Seven strictly correlated electrons in a row of four model atoms

On a continuous line, the density ρ is a sum of normalized peaks, with weights 1.9 for exp(−2|x|), 1 for exp(−|x − 6|), 2 for exp(−1.5|x − 10|) and 2.1 for exp(−1.5|x − 13|). Pairs at distance d repel with w = 1/(d + 1). V is the least mean repulsion of any plan, a joint distribution of the seven positions with density ρ.

Bounds on the repulsion are rounded outwards (lower ones down, upper ones up). Gaps come from the printed numbers.

Let N(x) be the mean number to the left of x. For falling, convex w, Seidl's plan is optimal (Colombo, De Pascale and Di Marino): draw t uniformly from (0, 1), and put the electrons where N(x) = t, t + 1, t + 2, t + 3, t + 4, t + 5 and t + 6. It keeps the count in every interval as steady as whole numbers allow. Here the electrons' territories meet at x = 0.03, 4.39, 8.66, 10.07, 11.79 and 13.04.

To bound its energy, cut t into K equal slices. Since w is convex, a pair's mean repulsion in a slice is at least w at its mean distance (Jensen), and at most the chord of w there, drawn across all distances that the positions' ranges allow (w at the least, if they are unbounded). For K = 5, with the chords from unrounded positions:
t | ranges of the positions | mean positions | repulsion ≥ | ≤
0 to 0.2 | −∞ to −0.78, 0.03 to 0.15, 4.39 to 5.49, 8.66 to 9.23, 10.07 to 10.23, 11.79 to 12.24, 13.04 to 13.19 | −1.282, 0.086, 5.036, 8.980, 10.145, 12.030, 13.111 | 3.955 | 4.173
0.2 to 0.4 | −0.78 to −0.43, 0.15 to 0.32, 5.49 to 6.00, 9.23 to 9.55, 10.23 to 10.44, 12.24 to 12.54, 13.19 to 13.38 | −0.587, 0.231, 5.762, 9.403, 10.329, 12.397, 13.280 | 4.216 | 4.256
0.4 to 0.6 | −0.43 to −0.23, 0.32 to 0.57, 6.00 to 6.49, 9.55 to 9.77, 10.44 to 10.74, 12.54 to 12.75, 13.38 to 13.65 | −0.325, 0.435, 6.224, 9.663, 10.579, 12.646, 13.507 | 4.261 | 4.298
0.6 to 0.8 | −0.23 to −0.09, 0.57 to 1.11, 6.49 to 7.42, 9.77 to 9.93, 10.74 to 11.19, 12.75 to 12.91, 13.65 to 14.11 | −0.155, 0.794, 6.899, 9.851, 10.948, 12.829, 13.855 | 4.172 | 4.231
0.8 to 1 | −0.09 to 0.03, 1.11 to 4.39, 7.42 to 8.66, 9.93 to 10.07, 11.19 to 11.79, 12.91 to 13.04, 14.11 to ∞ | −0.029, 2.526, 8.088, 9.998, 11.490, 12.975, 14.780 | 3.918 | 4.337

Averaging over the slices, with the last upper bound standing for V in gap/V:
K | V ≥ | V ≤ | gap/V | time
1 | 4.04 | 6.73 | 65% | 0.02 s
2 | 4.06 | 4.79 | 18% | 0.04 s
5 | 4.1044 | 4.2590 | 3.8% | 0.09 s
20 | 4.1200 | 4.1367 | 0.41% | 0.2 s
100 | 4.12157 | 4.12328 | 0.041% | 1 s
500 | 4.121717 | 4.121938 | 0.0054% | 6 s

The dual certificate is the Kantorovich potential u, whose slope at x is the leftward force from the other electrons when one is at x. With u(−∞) = 0, uncertified and from unrounded positions:
x | ρ | N(x) | the others | u′ | u
−2 | 0.035 | 0.018 | 0.0, 4.6, 8.7, 10.1, 11.8, 13.1 | 0.15 | 0.76
−1 | 0.26 | 0.129 | 0.1, 5.2, 9.1, 10.2, 12.1, 13.1 | 0.27 | 0.96
0 | 1.9 | 0.951 | 3.7, 8.4, 10.0, 11.6, 13.0, 15.1 | 0.08 | 1.27
1 | 0.26 | 1.775 | −0.1, 7.3, 9.9, 11.1, 12.9, 14.0 | −0.18 | 1.05
2 | 0.044 | 1.892 | 0.0, 8.1, 10.0, 11.5, 13.0, 14.5 | −0.05 | 0.94
3 | 0.030 | 1.923 | 0.0, 8.3, 10.0, 11.6, 13.0, 14.7 | 0.004 | 0.92
4 | 0.068 | 1.967 | 0.0, 8.5, 10.0, 11.7, 13.0, 15.3 | 0.04 | 0.95
5 | 0.18 | 2.084 | −1.2, 0.1, 9.0, 10.1, 12.0, 13.1 | 0.05 | 0.99
6 | 0.50 | 2.403 | −0.4, 0.3, 9.6, 10.4, 12.5, 13.4 | 0.07 | 1.05
7 | 0.20 | 2.727 | −0.1, 0.8, 9.9, 11.0, 12.9, 13.9 | 0.11 | 1.14
8 | 0.14 | 2.883 | 0.0, 1.8, 10.0, 11.4, 13.0, 14.5 | 0.18 | 1.28
9 | 0.36 | 3.101 | −1.1, 0.1, 5.1, 10.1, 12.0, 13.1 | 0.26 | 1.49
10 | 1.5 | 3.903 | 0.0, 2.3, 8.1, 11.5, 13.0, 14.6 | 0.11 | 1.77
11 | 0.42 | 4.726 | −0.1, 0.8, 7.0, 9.9, 12.9, 13.9 | −0.09 | 1.66
12 | 0.43 | 5.083 | −1.2, 0.1, 5.0, 9.0, 10.1, 13.1 | 0.02 | 1.64
13 | 1.6 | 5.938 | 0.0, 3.5, 8.4, 10.0, 11.6, 14.9 | −0.16 | 1.69
14 | 0.36 | 6.763 | −0.1, 1.0, 7.2, 9.9, 11.1, 12.9 | −0.35 | 1.30
15 | 0.079 | 6.947 | 0.0, 3.6, 8.4, 10.0, 11.6, 13.0 | −0.22 | 1.02
16 | 0.018 | 6.988 | 0.0, 4.3, 8.6, 10.1, 11.8, 13.0 | −0.14 | 0.85

Moving the peaks, with their shapes fixed (K = 200):
centres | V ≥ | V ≤
0, 3, 5, 6.5 | 5.97173 | 5.97272
0, 4.5, 7.5, 9.75 | 4.83387 | 4.83466
0, 9, 15, 19.5 | 3.30969 | 3.31034
0, 12, 20, 26 | 2.87192 | 2.87259